Diamagnetism and the Landau bound combined

(a) A particle in the plane has H = Π² + V, where Π = p − A and ħ = 2m = 1. The field curl A is B = 4, and V = 2r⁴ − r²/2. Enclose its lowest energy E₀ over all angular momenta.
(b) As in (a), with V = 3r⁴ − r²/2.
(c) As in (a), with V = 4r⁴ − r²/2.

Bounds are rounded outwards (lower ones down, upper ones up). Gaps and percentages come from the rounded numbers as printed.

(a) As [Π₁, Π₂] = iB, Π² − B is a square. By the diamagnetic inequality also Π² ≥ div W − W² for any radial field W, with div W = W′ + W/r. Mixing them in shares θ and 1 − θ gives H ≥ U = V + θB + (1 − θ)(div W − W²).

θ = 1 has U = 2r⁴ − r²/2 + 4, and
  U − 127/32 = 2r⁴ − r²/2 + 1/32 = 2(r² − 1/8)² ≥ 0
so E₀ ≥ 127/32 > 3.96.

θ = 0 with W = r²/3 + 4r/3 has
  U = 2r⁴ − r²/2 + (−r⁴/9 − 8r³/9 − 16r²/9 + r + 8/3) = 17r⁴/9 − 8r³/9 − 41r²/18 + r + 8/3
  U − 221/96 = 17r⁴/9 − 8r³/9 − 41r²/18 + r + 35/96 = (r − 7/8)²(17r²/9 + 29r/12 + 209/448) + (13/336)(r − 7/16)² ≥ 0
so E₀ ≥ 221/96 > 2.30.

θ = 9/10 with W = 4r² + 1/2 has
  U = 2r⁴ − r²/2 + (9/10)·4 + (1/10)(−16r⁴ − 4r² + 12r − 1/4 + 1/(2r)) = 2r⁴/5 − 9r²/10 + 6r/5 + 143/40 + 1/(20r)
  r(U − 4) = 2r⁵/5 − 9r³/10 + 6r²/5 − 17r/40 + 1/20 = (r − 1/4)²[(r − 1)²(2r/5 + 31/40) + 9r²/40 + 13r/40] + 9r/640 + 1/640 ≥ 0
so E₀ ≥ 4.

Upper bound. Take A azimuthal, of size 2r. Radial states see the potential 2r⁴ + 7r²/2. The state ψ = e^(−ar²/2) has ⟨rⁿ⁺²⟩/⟨rⁿ⟩ = (n + 2)/(2a), and kinetic energy a. So ⟨H⟩ = a + 4/a² + 7/(2a), which has a minimum near a = 2.57, and a = 5/2 gives E₀ ≤ 5/2 + 16/25 + 7/5 = 227/50 = 4.54.

So 4.00 ≤ E₀ ≤ 4.54, a gap of 13% of ⟨Π²⟩ (4.13). Numerically (uncertified) E₀ ≈ 4.523. On the same scale the lower bounds 3.96, 2.30 and 4.00 miss it by 14%, 54% and 13%, and the upper by 0.41%.

(b) θ = 1 has U = 3r⁴ − r²/2 + 4, and
  U − 191/48 = 3r⁴ − r²/2 + 1/48 = 3(r² − 1/12)² ≥ 0
so E₀ ≥ 191/48 > 3.979.

θ = 0 with W = r²/2 + 3r/2 has
  U = 3r⁴ − r²/2 + (−r⁴/4 − 3r³/2 − 9r²/4 + 3r/2 + 3) = 11r⁴/4 − 3r³/2 − 11r²/4 + 3r/2 + 3
  U − 11/4 = 11r⁴/4 − 3r³/2 − 11r²/4 + 3r/2 + 1/4 = r(r − 4/5)²(11r/4 + 29/10) + (13/100)(r − 89/65)² + 51/8125 ≥ 0
so E₀ ≥ 11/4 = 2.75.

θ = 9/10 with W = 2r² + 3r has
  U = 3r⁴ − r²/2 + (9/10)·4 + (1/10)(−4r⁴ − 12r³ − 9r² + 6r + 6) = 13r⁴/5 − 6r³/5 − 7r²/5 + 3r/5 + 21/5
  U − 41/10 = 13r⁴/5 − 6r³/5 − 7r²/5 + 3r/5 + 1/10 = (r − 2/3)²(13r²/5 + 34r/15 + 13/90) + (29/90)(r − 1/3)² ≥ 0
so E₀ ≥ 41/10 = 4.1.

Upper bound. Take A azimuthal, of size 2r. Radial states see the potential 3r⁴ + 7r²/2. The state ψ = e^(−ar²/2) has ⟨rⁿ⁺²⟩/⟨rⁿ⟩ = (n + 2)/(2a), and kinetic energy a. So ⟨H⟩ = a + 6/a² + 7/(2a), which has a minimum near a = 2.79, and a = 3 gives E₀ ≤ 3 + 2/3 + 7/6 = 29/6 < 4.834.

So 4.100 ≤ E₀ ≤ 4.834, a gap of 17% of ⟨Π²⟩ (4.22). Numerically (uncertified) E₀ ≈ 4.7940. On the same scale the lower bounds 3.979, 2.750 and 4.100 miss it by 19%, 48% and 16%, and the upper by 0.95%.

(c) θ = 1 has U = 4r⁴ − r²/2 + 4, and
  U − 255/64 = 4r⁴ − r²/2 + 1/64 = 4(r² − 1/16)² ≥ 0
so E₀ ≥ 255/64 > 3.984.

θ = 0 with W = 2r²/3 + 5r/3 has
  U = 4r⁴ − r²/2 + (−4r⁴/9 − 20r³/9 − 25r²/9 + 2r + 10/3) = 32r⁴/9 − 20r³/9 − 59r²/18 + 2r + 10/3
  U − 3 = 32r⁴/9 − 20r³/9 − 59r²/18 + 2r + 1/3 = r(r − 7/8)²(32r/9 + 4) + (r − 17/32)² + 157/3072 ≥ 0
so E₀ ≥ 3.

θ = 9/10 with W = 3r² + 3r has
  U = 4r⁴ − r²/2 + (9/10)·4 + (1/10)(−9r⁴ − 18r³ − 9r² + 9r + 6) = 31r⁴/10 − 9r³/5 − 7r²/5 + 9r/10 + 21/5
  U − 21/5 = 31r⁴/10 − 9r³/5 − 7r²/5 + 9r/10 = r(r − 2/3)²(31r/10 + 277/138) + (15/46)r(r − 7/45)² ≥ 0
so E₀ ≥ 21/5 = 4.2.

Upper bound. Take A azimuthal, of size 2r. Radial states see the potential 4r⁴ + 7r²/2. The state ψ = e^(−ar²/2) has ⟨rⁿ⁺²⟩/⟨rⁿ⟩ = (n + 2)/(2a), and kinetic energy a. So ⟨H⟩ = a + 8/a² + 7/(2a), which has a minimum near a = 2.98, and a = 3 gives E₀ ≤ 3 + 8/9 + 7/6 = 91/18 < 5.056.

So 4.200 ≤ E₀ ≤ 5.056, a gap of 20% of ⟨Π²⟩ (4.32). Numerically (uncertified) E₀ ≈ 5.0283. On the same scale the lower bounds 3.984, 3.000 and 4.200 miss it by 24%, 47% and 19%, and the upper by 0.64%.